Weighted cluster bounds for the attractive Hubbard model on a two-dimensional net with four-rings, hexagons and four sites per cell at n = 1

Spin-½ electrons move on an infinite two-dimensional lattice with sites A, B, C and D in each cell. Each cell's bonds, with the far end's cell offset in brackets, are of four types:
  α: A–B, C–D
  β: A–D
  γ: B–C
  δ: C–B(1,0), B–C(0,1)
Coordination numbers are 2 for A and D, and 4 for B and C.

  H = −Σ_bonds t T_ij + Σ_sites (U/2) q_i²,

with T_ij = Σ_σ (c†_iσ c_jσ + h.c.) and q_i = n_i − 1. Here t = 1 and U = −6. There is n = 1 electron per site, and e is the ground-state energy per site. How well do clusters of 2 to 8 sites, and stars, bound e from below?

Bounds are rounded outwards (lower ones down, upper ones up), and levels are rounded down unless marked “about”. Gaps and percentages come from the printed numbers.

Single bonds. Sharing each site's terms equally among its bonds writes H as a sum of two-site operators h.
  α, 2 per cell (1 = A, 2 = B): h = −T_12 − 1.5 q_1² − 0.75 q_2². With N = 0 to 4 electrons the lowest levels are −2.25, −1.125 − 0.125√73 ≥ −2.1931, −1.125 − 0.125√337 ≥ −3.4197, −1.125 − 0.125√73 ≥ −2.1931 and −2.25.
  β, 1 per cell (1 = A, 2 = D): h = −T_12 − 1.5(q_1² + q_2²). The levels are −3, −2.5, −4, −2.5 and −3.
  γ, 1 per cell (1 = B, 2 = C): h = −T_12 − 0.75(q_1² + q_2²). The levels are −1.5, −1.75, −0.75 − 0.25√73 ≥ −2.8861, −1.75 and −1.5.
  δ, 2 per cell (1 = C, 2 = B): the same h as γ.
The minima add, so e ≥ [2 × (−3.4197) − 4 − 2.8861 + 2 × (−2.8861)]/4 ≥ −4.8745.

Stars. Give each site its own terms and half of each of its bonds. Its neighbours then enter through a single orbital 2, with hopping ½√(Σt²).
  A and D: Σt² = 2 × 1², so h = −√0.5 T_12 − 3 q_1², with lowest levels −3, −1.5 − 0.5√11 ≥ −3.1584, −1.5 − 0.5√17 ≥ −3.5616, −1.5 − 0.5√11 ≥ −3.1584 and −3 for N = 0 to 4.
  B and C: Σt² = 4 × 1², so h = −T_12 − 3 q_1², with lowest levels −3, −1.5 − 0.5√13 ≥ −3.3028, −4, −1.5 − 0.5√13 ≥ −3.3028 and −3 for N = 0 to 4.
So e ≥ [2 × (−3.5616) + 2 × (−4.0000)]/4 = −3.7808.

Upper bounds come from trial states. Uncorrelated sites, filled at random so as to minimize just the on-site terms, have energy −3. A Hartree–Fock state (densities that differ by up to 1.81 on equivalent sites) gives e ≤ −3.4626. Separate strips holding 17/18 of the bonds, in matrix-product states of bond dimension 120, give e ≤ −3.5061. A gap is the distance from a lower bound to −3.5061, relative to the energy −3 + 3.5061 = 0.5061 gained over the uncorrelated sites.

Anderson's clusters. Averaging a ground state over the lattice's symmetries keeps its energy and gives equivalent terms equal means. The equivalent sites are A ~ D and B ~ C. So if a cluster operator h has the same total coefficient, for each type of term, as one cell of H, then 4e = ⟨h⟩, which is at least the lowest level λ of h over all sectors of particle number and Sᶻ. Particle–hole symmetry makes a chemical potential unnecessary. A cluster's means refer to the lowest state of h, or to a mixture if there are several. Several clusters (I, II, …) may share h, and then their λ add. In equal sharing, each of them counts once for every symmetric copy that it has per cell. The table gives the lower bound on e when each total is shared equally, and when the shares are optimized. Sites are named by position, so B10 is site B of cell (1,0).
row | sites | shape | bonds | largest sector | equal weights | optimized | gap | seconds
(a) | A00 B00 D00; B00 C00 C01 | path; path | 1α 1β; 1γ 1δ | 9 | −4.4012 | −4.1735 | 132% | 0.1
(b) | A00 B00 C00 D00; A00 B00 D00 C01 | 4-ring; path | 2α 1β 1γ; 1α 1β 1δ | 36 | −4.2043 | −4.1373 | 125% | 0.2
(c) | A00 B00 C00 D00 C01 | 4-ring, one dangling site | 2α 1β 1γ 1δ | 100 | −3.9643 | −3.8431 | 67% | 0.1
(d) | B00 A01 B01 C01 D01 B11 | 4-ring, two dangling sites | 2α 1β 1γ 2δ | 400 | −3.7713 | −3.6441 | 27% | 0.3
(e) | A00 B00 C00 D00 A01 C01 D01 | 4-ring, three dangling sites | 3α 2β 1γ 1δ | 1225 | −3.9535 | −3.8305 | 64% | 2
(f) | B00 A01 B01 C01 D01 C02 B11 | 4-ring, three dangling sites | 2α 1β 1γ 3δ | 1225 | −3.7634 | −3.6403 | 27% | 1
(g) | A00 B00 C00 D00 A01 B01 C01 D01 | two 4-rings | 4α 2β 2γ 1δ | 4900 | −3.9874 | −3.8039 | 59% | 9
(h) | C01 B10 A11 B11 C11 D11 C12 B21 | 4-ring, four dangling sites | 2α 1β 1γ 4δ | 4900 | −3.7386 | −3.6170 | 22% | 4
With equal weights (e) and (g) each lose to some smaller cluster. Optimized, (d) with 6 sites beats every equal-weight row. At equal size, optimized (h) beats (g) despite having fewer bonds.

Number the sites as listed, from 1. Row (a) has bonds α 12, β 13 in I and γ 12, δ 13 in II. Its optimized weights round to
  h on I = −2 T_12 − T_13 − 6.02 q_1² + 0.02 q_3² − 0.59 q_2².
  h on II = −T_12 − 2 T_13 − 4 q_1² + 0.05 q_2² − 1.46 q_3².
With 0, 1, 2, … electrons the lowest levels are about −6.59, −7.01, −8.811, −8.808, −8.811, −7.01, −6.59 on I; −5.41, −5.88, −7.883, −7.882, −7.883, −5.88, −5.41 on II. The proved minima give e ≥ [−8.8114 − 7.8829]/4 ≥ −4.1736. A separate certificate, not shown, has less rounded coefficients, and its own minima over all particle numbers give −4.1735.

Row (c) has bonds α 12 34, β 14, γ 23, δ 25. Its optimized weights round to
  h = −1.54 T_12 − 0.46 T_34 − T_14 − T_23 − 2 T_25 − 3.7 q_1² − 2.3 q_4² − 5.09 q_2² + 0.07 q_3² − 0.98 q_5².
The levels are about −12.00, −12.59, −14.78, −14.86, −15.372, −15.372, −15.372, −14.86, −14.78, −12.59, −12.00. The proved minimum gives e ≥ −15.3723/4 ≥ −3.8431.

Row (d) has bonds α 23 45, β 25, γ 34, δ 14 46. Its optimized weights round to
  h = −0.52 T_23 − 1.48 T_45 − T_25 − T_34 − 2(T_14 + T_46)/2 − 2.48 q_2² − 3.52 q_5² − 0.34(q_1² + q_6²)/2 + 0.11 q_3² − 5.77 q_4².
The levels are about −12.00, −12.58, −14.07, −14.17, −14.576, −14.576, −14.576, −14.576, −14.576, −14.17, −14.07, −12.58, −12.00. The proved minimum gives e ≥ −14.5765/4 ≥ −3.6442. A separate certificate with less rounded coefficients gives −3.6441.

Row (h) has bonds α 34 56, β 36, γ 45, δ 14 25 47 58. In its certificate, h is the sum over rows of the coefficient times the average of the operators.
operators | equal share | mean at equal shares (uncertified) | optimized coefficient, rounded
q_i² on B and C, total −6:
  q_1², q_2², q_7², q_8² | 2/3 | 0.91 | −0.29
  q_4², q_5² | 1/3 | 0.70 | −5.71
The terms that leave no choice add −2(T_34 + T_56)/2 − T_36 − T_45 − 2(T_14 + T_25 + T_47 + T_58)/4 − 6(q_3² + q_6²)/2.
The levels are about −12.00, −12.23, −13.57, −13.70, −14.18, −14.16, −14.462, −14.422, −14.468, −14.422, −14.462, −14.16, −14.18, −13.70, −13.57, −12.23, −12.00. The proved minimum gives e ≥ −14.4678/4 ≥ −3.6170. Equal weights let ⟨q_1²⟩ exceed ⟨q_4²⟩ by 0.21, and the optimum brings both to about 0.80.

Reweighting (h) gains 0.1216, or 52% of its gap at equal weights.

The gap 0.1109 of (h) splits among the terms of H by the difference of their uncertified means:
term | coefficient per site | mean in the bound | in the best trial state | part of the gap
T_ij on α bonds | −0.5 | 0.526 | 0.598 | −0.036
T_ij on β bonds | −0.25 | 0.920 | 0.788 | 0.033
T_ij on γ bonds | −0.25 | 0.617 | 0.530 | 0.022
T_ij on δ bonds | −0.5 | 0.900 | 0.515 | 0.193
q_i² on A and D | −1.5 | 0.884 | 0.898 | −0.021
q_i² on B and C | −1.5 | 0.795 | 0.848 | −0.080

Result: −3.6170 ≤ e ≤ −3.5061, a gap of 22%. The lower bound comes from row (h), as worked above. The best mean-field energy found, −3.4626, is too high by 0.0435 to 0.1544.